Two-mode Rabi model with a Stark term, a Kerr term and a cross-Kerr term: which of two sectors lies lower

A doublet (σz = ±1, σ₊ = σ₋† = |↑⟩⟨↓|) couples to untruncated oscillators a and b. In units of a's quantum,
H = a†a + 0.5b†b + 0.1σz + 0.5σz a†a + 0.05a†²a² + 0.25a†a b†b + 0.3(ab + a†b†)(σ₊ + σ₋).
E₁ is the lowest energy among the states that H connects to |0,0,↓⟩ (no quanta in a, none in b), and E₂ the same for |0,1,↓⟩. Enclose E₂ − E₁.

Bounds are rounded outwards (lower ones down, upper ones up), and pivots are rounded down. Gaps come from the printed numbers.

First sector. abσ₊ annihilates |0,0,↓⟩, and a†b†σ₊ and a†b†σ₋ alternately generate |0,0,↓⟩, |1,1,↑⟩, |2,2,↓⟩, |3,3,↑⟩, |4,4,↓⟩, …. In this chain d(n) = ⟨n|H|n⟩ and β(n) = ⟨n−1|H|n⟩², counting sites from 0.
|2j,2j,↓⟩: d(2j) = 2j + 0.5(2j) − 0.1 − 0.5(2j) + 0.05(2j)(2j−1) + 0.25(2j)² = 1.2j² + 1.9j − 0.1, β(2j) = 0.09(2j)².
|2j+1,2j+1,↑⟩: d(2j+1) = (2j+1) + 0.5(2j+1) + 0.1 + 0.5(2j+1) + 0.05(2j+1)(2j) + 0.25(2j+1)² = 1.2j² + 5.1j + 2.35, β(2j+1) = 0.09(2j+1)².
Thus d = −0.1, 2.35, 3, 8.65, 8.5, 17.35, 16.4, 28.45, … and β = 0, 0.09, 0.36, 0.81, 1.44, 2.25, 3.24, 4.41, ….

Second sector. abσ₊ annihilates |0,1,↓⟩, and a†b†σ₊ and a†b†σ₋ alternately generate |0,1,↓⟩, |1,2,↑⟩, |2,3,↓⟩, |3,4,↑⟩, |4,5,↓⟩, ….
|2j,2j+1,↓⟩: d(2j) = 2j + 0.5(2j+1) − 0.1 − 0.5(2j) + 0.05(2j)(2j−1) + 0.25(2j)(2j+1) = 1.2j² + 2.4j + 0.4, β(2j) = 0.09(2j+1)(2j).
|2j+1,2j+2,↑⟩: d(2j+1) = (2j+1) + 0.5(2j+2) + 0.1 + 0.5(2j+1) + 0.05(2j+1)(2j) + 0.25(2j+1)(2j+2) = 1.2j² + 5.6j + 3.1, β(2j+1) = 0.09(2j+2)(2j+1).
Thus d = 0.4, 3.1, 4, 9.9, 10, 19.1, 18.4, 30.7, … and β = 0, 0.18, 0.54, 1.08, 1.8, 2.7, 3.78, 5.04, ….

In the first sector, ψ = (50, −6, 1) has Σψ² = 2537 and Σdψ² = −250 + 84.6 + 3 = −162.4, and the links subtract 2(300√0.09 + 6√0.36) ≥ 187.2, so ⟨H⟩ ≤ (−162.4 − 187.2)/2537 ≤ −0.137. For any weight q > 0, a link can lower the energy by at most qψ(n)² + (β/q)ψ(n−1)², by a completed square. So H ≥ diag R, with R(n) = d(n) − q(n) − β(n+1)/q(n+1) and q(0) = 0. In the second sector, q(2j) = 2j+1 and q(2j+1) = 2j+2 give, for n ≥ 1,
R(2j) = 1.2j² + 2.4j + 0.4 − (2j+1) − 0.09(2j+1) = 1.2j² + 0.22j − 0.69,
R(2j+1) = 1.2j² + 5.6j + 3.1 − (2j+2) − 0.09(2j+2) = 1.2j² + 3.42j + 0.92.
Beyond site 3, R(n) ≥ R(4) = 4.55 ≥ x = 0.33, so there the pivots of H − x, eliminated inwards by p(n) = d(n) − x − β(n+1)/p(n+1), are at least q(n). From q(4) = 5, rounding down:
p(3): 9.57 − 1.8/5 → 9.21
p(2): 3.67 − 1.08/9.21 → 3.552
p(1): 2.77 − 0.54/3.552 → 2.617
p(0): 0.07 − 0.18/2.617 → 0.001
All are positive, so E₂ ≥ 0.33 > −0.137 ≥ E₁.

Conversely, for E₂, ψ = (50, −8, 2) has Σψ² = 2568 and Σdψ² = 1000 + 198.4 + 16 = 1214.4, and the links subtract 2(400√0.18 + 16√0.54) ≥ 362.9, so ⟨H⟩ ≤ (1214.4 − 362.9)/2568 ≤ 0.332. For E₁, q(2j) = 1.5(2j) and q(2j+1) = 2.5(2j+1) give
R(2j) = 1.2j² + 1.9j − 0.1 − 1.5(2j) − 0.036(2j+1) = 1.2j² − 1.172j − 0.136,
R(2j+1) = 1.2j² + 5.1j + 2.35 − 2.5(2j+1) − 0.06(2j+2) = 1.2j² − 0.02j − 0.27.
Beyond site 3, R(n) ≥ R(4) = 2.32 ≥ x = −0.139, and from q(4) = 6:
p(3): 8.789 − 1.44/6 → 8.549
p(2): 3.139 − 0.81/8.549 → 3.044
p(1): 2.489 − 0.36/3.044 → 2.37
p(0): 0.039 − 0.09/2.37 → 0.001
Hence 0.467 ≤ E₂ − E₁ ≤ 0.332 + 0.139 = 0.471.

With more digits, and the two gaps' sum relative to the splitting of about 0.469:
last site kept | E₁ | E₂ | both gaps/splitting | decided | time
1 | [−0.1381, −0.1361] | [0.3304, 0.3350] | 0.014 | yes | 5 ms
2 | [−0.137988, −0.137923] | [0.33103, 0.33134] | 8.0e-4 | yes | 6 ms
3 | [−0.1379798, −0.1379781] | [0.3312121, 0.3312170] | 1.4e-5 | yes | 7 ms
So 0.4691902 ≤ E₂ − E₁ ≤ 0.4691968 from the last row, against 0.5 without the coupling. The last row's upper states have ⟨a†a⟩ ≈ 0.0170, ⟨b†b⟩ ≈ 0.0170 and ⟨σz⟩ ≈ −0.968, against ⟨a†a⟩ ≈ 0.0278, ⟨b†b⟩ ≈ 1.03 and ⟨σz⟩ ≈ −0.949 (uncertified).

With the couplings scaled by λ:
λ | E₂ − E₁
0.25 | [0.498, 0.499]
0.5 | [0.492, 0.493]
0.75 | [0.482, 0.483]
1 | [0.469, 0.470]
1.25 | [0.451, 0.452]
1.5 | [0.428, 0.429]
2 | [0.366, 0.367]